Bounds on the magnetization curve of the spin-1 Heisenberg antiferromagnet on a five-coordinated tetragonal net, J = (1/2, 1, 2/3)

Spins 1 sit on an infinite five-coordinated tetragonal net. Its 3D cell has eight sites (A1 to A8), and A7(0,−1,0) is A7 shifted by (0,−1,0) cells. Each cell's 20 bonds form three symmetry classes:
class 1, J₁ = 1/2: A1–A3, A2–A7, A4–A6, A5–A8 (making dimers)
class 2, J₂ = 1: A1–A2, A1–A7(0,−1,0), A2–A3(−1,0,0), A3–A7(1,−1,0), A4–A5(−1,0,0), A4–A8(−1,1,0), A5–A6, A6–A8(0,1,0) (making squares)
class 3, J₃ = 2/3: A1–A5, A1–A5(0,0,−1), A2–A4, A2–A4(0,0,−1), A3–A8, A3–A8(0,0,−1), A6–A7, A6–A7(0,0,1) (making chains)
H = Σ J Sᵢ·Sⱼ − h Σ Sᶻᵢ counts each bond once, with ħ = 1. Bound the ground-state energy per site e at every h ≥ 0, and the field h* at which all spins become polarized.

Decimal bounds and ranges are rounded outwards (lower ends down, upper ends up), the cone's coefficient of sin²θ up and its highest h down. Gaps come from the rounded bounds.

Let c₁, c₂, c₃ be the mean of ⟨S·S⟩ over each class, and m that of ⟨Sᶻ⟩. Then e = (1/4)c₁ + c₂ + (2/3)c₃ − hm. A piece with total spin T has Tᶻ ≤ T, so any rising line under its levels, plotted against T, is an operator inequality in Tᶻ. Averaged over the piece's symmetry copies, it holds for these means in any state. S₁, S₂, … are a piece's spins as listed, and a sum of spins shares its letter with its quantum number.

The bond A1–A3 has levels −2, −1, 1 at T = 0, 1, 2, so c₁ ≥ max[−2, 2m − 2, 4m − 3].
The bond A1–A2 likewise gives c₂ ≥ max[−2, 2m − 2, 4m − 3].
The bond A1–A5 likewise gives c₃ ≥ max[−2, 2m − 2, 4m − 3].
(a) On the five-arm star {A1, A2, A3, A5, A5(0,0,−1), A7(0,−1,0)}, K = S₂+…+S₆ and T = S₁+K give S₁·K = (1/2)T(T+1) − (1/2)K(K+1) − 1. Its lowest level for each T is −2, −3, −4, −5, −6, −1, 5 at T = 0, 1, 2, 3, 4, 5, 6, and Tᶻ averages to 6m. So
  c₁ + 2c₂ + 2c₃ ≥ max[−6, 30m − 26, 36m − 31].
(b) On the square {A1, A3(−1,0,0), A2, A7(0,−1,0)} (opposite corners first), K = S₁+S₂, L = S₃+S₄ and T = K+L give K·L = (1/2)T(T+1) − (1/2)L(L+1) − (1/2)K(K+1). Its lowest level for each T is −6, −5, −3, 0, 4 at T = 0, 1, 2, 3, 4, and Tᶻ averages to 4m. So
  4c₂ ≥ max[−6, 4m − 6, 8m − 7, 12m − 9, 16m − 12].
(c) The square {A1, A8, A3, A5} (opposite corners first) has the levels of (b), and Tᶻ averages to 4m. So
  2c₁ + 2c₃ ≥ max[−6, 4m − 6, 8m − 7, 12m − 9, 16m − 12].
(d) On the four-arm star {A1, A2, A5, A5(0,0,−1), A7(0,−1,0)}, K = S₂+S₃+S₄+S₅ and T = S₁+K give S₁·K = (1/2)T(T+1) − (1/2)K(K+1) − 1. Its lowest level for each T is −2, −3, −4, −5, −1, 4 at T = 0, 1, 2, 3, 4, 5, and Tᶻ averages to 5m. So
  2c₂ + 2c₃ ≥ max[−5, 20m − 17, 25m − 21].

Minimizing e under these, with c₁ ≤ 1, c₂ ≤ 1, c₃ ≤ 1 and |m| ≤ 1, gives a broken line:
h | optimal c₁, c₂, c₃ | optimal m | e ≥
0 to 1/3 | −1, −3/2, −1 | 0 | −29/12
1/3 to 2/3 | −1, −5/4, −5/4 | 1/4 | −7/3 − (1/4)h
2/3 to 13/6 | −1, −7/6, −4/3 | 7/24 | −83/36 − (7/24)h
13/6 to 23/6 | −7/8, −9/8, −11/8 | 5/16 | −217/96 − (5/16)h
23/6 to 37/6 | −1/2, −3/4, −1 | 1/2 | −37/24 − (1/2)h
37/6 to 23/3 | 0, 0, 0 | 3/4 | −(3/4)h
above 23/3 | 1, 1, 1 | 1 | 23/12 − h
As e is concave in h, and its slope is at least −1, only the corners need proof, each by a positive combination of the inequalities. For example:
  h = 0: e = (1/4)(c₁ + 2c₂ + 2c₃) + (1/3)c₂ + (1/6)(c₂ + c₃) ≥ −3/2 − 1/2 − 5/12 = −29/12
  h = 13/6: e = (7/12)(c₂ − 2m) + (1/4)(c₁ + c₃ − 4m) + (5/12)(c₂ + c₃) ≥ −49/48 − 7/8 − 25/24 = −47/16
  h = 23/3: e = (1/4)(c₁ − 4m) + (c₂ − 4m) + (2/3)(c₃ − 4m) ≥ −3/4 − 3 − 2 = −23/4

Trial states give upper bounds. In the cone state the spins have azimuth 0° at A1, 150° at A2, 180° at A3, 270° at A4, 240° at A5, 90° at A6, 330° at A7, 60° at A8, advancing by 180°, 180° and 0° per cell along the axes, and one polar angle θ. So e ≤ −1.4493 sin²θ + (23/12) cos²θ − h cos θ, which is least at cos θ ≈ 0.1485 h, up to 1.
State 1 has each class-2 square at its lowest level with T = Tᶻ = 0: c₁ = 0, c₂ = −3/2, c₃ = 0 and m = 0, so e ≤ −3/2.
State 2 has all spins up: c₁ = 1, c₂ = 1, c₃ = 1 and m = 1, so e ≤ 23/12 − h.

The pieces are added one at a time below. Gaps are relative to 1.500, the size of the trial energy at h = 0. The last column is what the inequalities allow once e is at most the trial energy, before that is rounded.
h | e ≥ from bonds | with (a) | with (b) | with (c) | with (d) | e ≤ | gap | m over its saturated value
0 | −3.834 | −2.750 | −2.584 | −2.584 | −2.417 | −1.500 (state 1) | 61% | ≤ 0.51
2 | −3.834 | −3.100 | −2.942 | −2.909 | −2.889 | −1.746 (cone) | 76% | ≤ 0.70
4 | −3.917 | −3.917 | −3.667 | −3.542 | −3.542 | −2.637 (cone) | 60% | 0.06 to 0.85
6 | −4.917 | −4.917 | −4.667 | −4.542 | −4.542 | −4.123 (cone) | 28% | 0.30 to 0.98

Above h = 23/3 the lower bound equals the polarized state's energy, so h* ≤ 23/3. The cone is lower than that state up to h = 6.731. So 6.731 ≤ h* ≤ 7.667.